Band minimum with Raman-type spin–orbit coupling, in a centred rectangular lattice with plane group c2mm

A spin-½ particle in the infinite plane has H = p² + 0.8 p₁σy + 0.3 σz + V, where p₁ and p₂ are the components of −i∇ along ∇x and across it (on the side of ∇y), and

V = −0.8 C₁ + 0.4 C₂
C₁ = cos x cos y
C₂ = cos 2x

The coordinates are the phases bᵢ·r of the conventional cell's reciprocal basis, so ∇² = ∂x² + 2∂y², with energies in units of ħ²b₁²/2m. Reciprocal vectors G = (h, j) have integer entries with h + j even, and |G|² = h² + 2j². Bound its least energy E₁ over all Bloch vectors.

Bounds are rounded outwards (lower ones down, upper ones up), and squared distances are rounded up. Percentages come from the printed numbers.

Term by term V ≥ −(0.8×1 + 0.4×1) = −1.2, and subdividing the cell proves V ≥ v = −0.601. First bound E₀, the least energy of p² + V, whose eigenfunction is positive and so fully symmetric.

function | t = p² | mean square
f₁ = 1 | 0 | 1
f₂ = cos x cos y | 3 | 1/4
f₃ = cos 2x | 4 | 1/2
f₄ = cos 2y | 8 | 1/2
f₅ = cos 3x cos y | 11 | 1/4
f₆ = cos 2x cos 2y | 12 | 1/4

C₁f₁ = f₂
C₂f₁ = f₃
Vf₁ = −0.8 f₂ + 0.4 f₃
C₁f₂ = (1/4) f₁ + (1/4) f₃ + (1/4) f₄ + (1/4) f₆
C₂f₂ = (1/2) f₂ + (1/2) f₅
Vf₂ = −0.2 f₁ + 0.2 f₂ − 0.2 f₃ − 0.2 f₄ + 0.2 f₅ − 0.2 f₆

Orthogonal to f₁ and f₂, p² + V ≥ t + v ≥ 4 − 0.601 = 3.399. So E = −0.068 is a lower bound if the Schur complement of p² + V − E on f₁ and f₂ is nonnegative. Each other function lowers that by at most the product of its couplings over t + v − E, which leaves [[a, b], [b, c]], with
a = 0.068 − 0.08/3.467 ≥ 0.0449
c = 0.817 − 0.02/3.467 − 0.02/7.467 − 0.01/10.467 − 0.01/11.467 ≥ 0.8067
|b| = |−0.2 + 0.04/3.467| ≤ 0.1885
As a > 0 and ac ≥ b², E₀ ≥ −0.068. From above, f₁ + u f₂ has energy (−0.4 u + 0.8 u²)/(1 + 0.25 u²), and u = 0.25 gives E₀ ≤ −0.049. More functions give −0.0646 ≤ E₀ ≤ −0.0645.

Without V the least energy is min [p² − √(0.64 p² + 0.09)] = −0.300625, so E₁ ≥ −0.902. Multiplying the minimizing spinor plane wave by that eigenfunction gives E₁ ≤ E₀ − 0.300625 ≤ −0.365. Completing squares, H = (p₁ + 0.4σy)² + p₂² − 0.16 + 0.3σz + V. A gauge field, even a matrix one, can't bring the kinetic energy below that of the spinor's modulus, so this diamagnetic inequality gives E₁ ≥ E₀ − 0.16 − 0.3 ≥ −0.525. Or give a share s of p² to the spin terms and the rest to V, and add the two parts' least energies. These rows include the best of s = 0.1, 0.2, …, 0.9:

s | spin part ≥ | lattice part ≥ | E₁ ≥
0.4 | −0.457 | −0.099 | −0.556
0.6 | −0.352 | −0.134 | −0.486
0.8 | −0.313 | −0.205 | −0.518

V's symmetries, with the spin turned to match and time reversed for each reflection, leave 1/4 of the zone, a quadrilateral with corners Γ = (0, 0), (1, 0), (1, 1/4) and (0, 3/4). Keep 86 spinor waves, and use H ≥ p² − 0.8 |p| − 0.901 on the rest, with |p| ≥ |G| − max |k|, in a Schur complement at energy 1.2, to get a lower matrix. Cut the domain into cells, and let μ be the lower matrix's least eigenvalue at k, which is at most the lowest band there. For any point c, μ − |k − c|² is concave in k, so its least value at the corners bounds the whole cell. With rounded entries, eight triangles give E₁ ≥ −0.410:

corners | μ there | c | squared distance to c | least difference
Γ, (1/2, 0), (1/4, 1/16) | −0.370, −0.319, −0.359 | (0.2, 0) | 0.040, 0.090, 0.011 | −0.410
Γ, (1/2, 1/8), (1/2, 1/2) | −0.370, −0.289, 0.079 | (0.17, 0.07) | 0.039, 0.115, 0.479 | −0.409
Γ, (1/2, 1/2), (0, 3/8) | −0.370, 0.079, −0.107 | (0.1, 0.1) | 0.030, 0.480, 0.162 | −0.401
(0, 3/8), (1/2, 1/2), (0, 3/4) | −0.107, 0.079, 0.138 | (0.08, 0.4) | 0.008, 0.197, 0.252 | −0.118
(1/4, 1/16), (1/2, 0), (1/2, 1/8) | −0.359, −0.319, −0.289 | (0.3, 0.05) | 0.003, 0.045, 0.052 | −0.364
(1/2, 0), (1, 0), (1/2, 1/8) | −0.319, 0.017, −0.289 | (1/2, 0) | 0, 0.250, 0.032 | −0.321
(1/2, 1/8), (1, 0), (1, 1/4) | −0.289, 0.017, 0.138 | (1/2, 1/8) | 0, 0.282, 0.282 | −0.289
(1/2, 1/8), (1, 1/4), (1/2, 1/2) | −0.289, 0.138, 0.079 | (1/2, 1/8) | 0, 0.282, 0.282 | −0.289

Ritz's value at about (0.111, 0), found by the bisection below, gives E₁ ≤ −0.369510. The slack is the distance to the best upper bound, as a share of E₀ − E₁ ≈ 0.305. Now bisect the worst cell repeatedly, each half keeping its parent's bound if that is better. Here the corner values and distances aren't rounded.

method | E₁ ≥ | slack | time
diamagnetic | −0.525 | 51% | –
sharing, s = 0.6 | −0.486 | 38% | –
two triangles | −0.497 | 42% | 11 ms
eight triangles | −0.409 | 13% | 56 ms
30 triangles | −0.37032 | 0.27% | 0.2 s
120 triangles | −0.369511 | 0.00033% | 0.9 s

So −0.369511 ≤ E₁ ≤ −0.369510. At Γ the band is at least −0.36928, so the minimum isn't there. The spin terms gain between 1.01 and 1.02 times what they do without V. At other couplings:

spin–orbit terms times | E₀ − E₁ | without V | a near-best k
0.5 | [0.301, 0.302] | 0.300 | (0, 0)
1 | [0.304, 0.306] | 0.301 | (0.11, 0)
1.5 | [0.425, 0.426] | 0.423 | (0.54, 0)